Choosing moments to bound the energy of a seven-site cluster with 11 bonds in the attractive Hubbard model

The seven sites have one orbital each, and the 11 bonds are 1–2–3–4–5–6, 1–5, 2–6, 2–7, 3–6, 4–6 and 5–7. The Hamiltonian is H = −t Σ hᵢⱼ + U Σ nᵢ↑nᵢ↓, where hᵢⱼ = Σσ (c†ᵢσ cⱼσ + h.c.) hops along a bond. Here t = 1 and U = −4, so energies are in units of t.

E₀ is the lowest energy of this finite lattice model with five electrons. Which of nine families of constraints raise a lower bound on it most cheaply?

Bounds are rounded outwards (lower ones down, upper ones up), and in the table of candidates, shares between 1.5% and 2% are rounded down. Unless stated otherwise, gaps and percentages come from the printed numbers.

The one-electron levels are −3.314, −1.065, −0.618, 0, 0.923, 1.618 and 2.456, so five free electrons leave an open shell, with one in the orbital at −0.618, at a total of −9.38. With the interaction, the best determinant found gives E₀ ≤ −13.588, and a Lanczos vector of spin 1/2 over 735 determinants gives E₀ ≤ −14.104. Their difference, 0.516, serves as the correlation energy.

A ground state chosen with total Sᶻ = ½ makes the matrix ⟨A†B⟩ positive semidefinite for A, B in any list of operators, and has ⟨A†(Σnᵢ − 5)⟩ = ⟨A†(Sᶻ − ½)⟩ = 0, so the least ⟨H⟩ under these conditions is a lower bound. The first list has 1, cᵢσ, nᵢ, nᵢ↑nᵢ↓, cᵢ↑cᵢ↓, the spins Sᵢ and their adjoints. Operators that lead to an impossible sector are set to annihilate the state. Averaging over the four permutations of the sites that preserve H leaves 133 unknown moments, and the bound is −17.376, which up to rounding is the free value plus U for two pairs. No state has the optimal moments found. They make site 6 empty, single and double with probabilities p₀ = 0.687, p₁ = 0.000 and p₂ = 0.313, for which Cauchy–Schwarz limits √(⟨h₂₆⟩² + ⟨h₃₆⟩² + ⟨h₄₆⟩² + ⟨h₅₆⟩²) to √(8p₁)(√p₀ + √p₂) = 0.00, yet they have √(0.511² + 1.207² + 1.207² + 0.511²) = 1.85.

At site 3 the equations of motion are
  [c₃↑, H] = −c₂↑ − c₄↑ − c₆↑ − 4n₃↓c₃↑,
  [n₃↓c₃↑, H] = −4n₃↓c₃↑ − (n₃↓c₂↑ − S⁻₃c₂↓ + c†₂↓c₃↑c₃↓) − (n₃↓c₄↑ − S⁻₃c₄↓ + c†₄↓c₃↑c₃↓) − (n₃↓c₆↑ − S⁻₃c₆↓ + c†₆↓c₃↑c₃↓).
They suggest some of these nine candidates, each taken together with adjoints, spin-rotated images and i ↔ j:
- Hubbard operators: nᵢ↓cᵢ↑ on the 7 sites
- bond hops: c†ᵢσ cⱼσ′ on the 11 bonds
- bond pairs: cᵢσ cⱼσ′ on the 11 bonds
- charge-dressed electrons: nᵢcⱼ↑ on the 11 bonds
- pair-dressed holes: c†ⱼ↓cᵢ↑cᵢ↓ on the 11 bonds
- spin-3/2 operators: S⁺ᵢcⱼ↓ on the 11 bonds
- electron triples: cᵢ↑cᵢ↓cⱼ↑ on the 11 bonds
- distant pair dressings: c†ₖ↓cᵢ↑cᵢ↓ on the 10 pairs i, k two bonds apart
- three-site density matrices: ρ ⪰ 0 on the 20 connected triples

Each round tries every candidate left. The table gives the share of the remaining gap that it closes, and in brackets the moments that it adds. Of those that close at least 2% and a third of the round's largest share, the best per added moment is kept. A row ends when its family is kept. We stop after six rounds. Figures for sets whose bounds aren't printed use unrounded values.

candidate | round 1 | round 2 | round 3 | round 4 | round 5 | round 6
Hubbard operators | 70% (54)
bond hops | 56% (336) | 2% (318) | 19% (302) | 13% (246) | 7% (204) | 5% (116)
bond pairs | 0% (182) | 0% (164) | 0.4% (135) | 0.1% (111) | 0% (102) | <0.1% (58)
charge-dressed electrons | 0% (245) | 25% (275) | 35% (429)
pair-dressed holes | 0% (222) | 17% (280) | 26% (470) | 41% (442)
spin-3/2 operators | 1.7% (405) | 1% (448) | 3% (607) | 3% (744) | 1.8% (846) | 13% (556)
electron triples | 0% (239) | 0% (219) | 0.4% (153) | 0.2% (98) | 1.5% (0) | 2% (0)
distant pair dressings | 0% (167) | 23% (213)
three-site density matrices | 66% (1263) | 46% (1209) | 41% (1165) | 32% (961) | 27% (840)

round | added | moments | largest block | seconds for the kept set | E₀ ≥ | gap/correlation energy
1 | Hubbard operators | 187 | 11 | 0.07 | −15.092 | 191%
2 | distant pair dressings | 400 | 16 | 0.2 | −14.865 | 147%
3 | charge-dressed electrons | 829 | 25 | 0.7 | −14.602 | 97%
4 | pair-dressed holes | 1271 | 34 | 1.7 | −14.398 | 57%
5 | three-site density matrices | 2111 | 34 | 6.6 | −14.318 | 41%
6 | bond hops | 2227 | 34 | 8.8 | −14.307 | 39%

The charge-dressed electrons work together with the Hubbard operators: they raise the bound by under 0.001 in round 1, but by 0.248 in round 2. Once the Hubbard operators are in, the gain from three-site density matrices falls from 2.148 to 0.449. Leaving one family out of the final set multiplies its gap by 2.2 (Hubbard operators), 1.41 (distant pair dressings), 1.50 (charge-dressed electrons), 1.51 (pair-dressed holes), 1.35 (three-site density matrices) and 1.05 (bond hops).

Here are some uncertified moments of the optima found, beside the symmetry-averaged trial state's. Spin correlations are left out where the energy needn't fix them yet.

moment | round 1 | round 2 | round 6 | trial state
⟨n₁⟩ | 0.660 | 0.598 | 0.525 | 0.261
⟨n₂⟩ | 0.866 | 0.899 | 0.970 | 1.354
⟨n₃⟩ | 0.685 | 0.704 | 0.740 | 0.647
⟨n₆⟩ | 0.579 | 0.599 | 0.530 | 0.477
⟨n₁↑n₁↓⟩ | 0.247 | 0.207 | 0.163 | 0.030
⟨n₂↑n₂↓⟩ | 0.296 | 0.315 | 0.325 | 0.521
⟨n₃↑n₃↓⟩ | 0.223 | 0.228 | 0.227 | 0.167
⟨n₆↑n₆↓⟩ | 0.158 | 0.163 | 0.127 | 0.094
⟨h₁₂⟩ | 0.761 | 0.739 | 0.701 | 0.625
⟨h₂₃⟩ | 0.757 | 0.783 | 0.810 | 1.024
⟨h₂₆⟩ | 0.565 | 0.551 | 0.563 | 0.593
⟨h₃₄⟩ | 0.759 | 0.705 | 0.710 | 0.569
⟨h₃₆⟩ | 0.938 | 0.939 | 0.910 | 0.842
⟨S₁·S₂⟩ | – | – | −0.030 | −0.024
⟨S₂·S₃⟩ | – | – | −0.037 | −0.056
⟨S₂·S₆⟩ | – | – | −0.016 | −0.025
⟨S₃·S₄⟩ | – | – | −0.033 | −0.017
⟨S₃·S₆⟩ | – | – | −0.052 | −0.043

With the multipliers checked in interval arithmetic, the families kept give −14.307 ≤ E₀ ≤ −14.104. For other values of U, here is the bracket with the first list and Hubbard operators, and the share of it that one more family closes.

U | −8 | −2 | 1 | 2 | 4 | 8 | 16
E₀ ≤ | −20.806 | −11.410 | −8.626 | −8.037 | −7.213 | −6.341 | −5.657
E₀ ≥ | −22.249 | −11.878 | −8.723 | −8.314 | −7.851 | −7.397 | −7.006
bond hops | 3% | 3% | 3% | 1% | 2% | 3% | 4%
bond pairs | 0% | 0% | 0% | 0% | 0% | 0% | 0%
charge-dressed electrons | 32% | 26% | 26% | 19% | 18% | 21% | 27%
pair-dressed holes | 21% | 19% | 18% | 12% | 9% | 7% | 5%
spin-3/2 operators | 2% | 1% | 2% | 1% | 1% | 1% | 2%
electron triples | 0% | 0% | 0% | 0% | 0% | 0% | 0%
distant pair dressings | 21% | 34% | 36% | 29% | 21% | 14% | 8%
three-site density matrices | 54% | 51% | 50% | 45% | 51% | 56% | 59%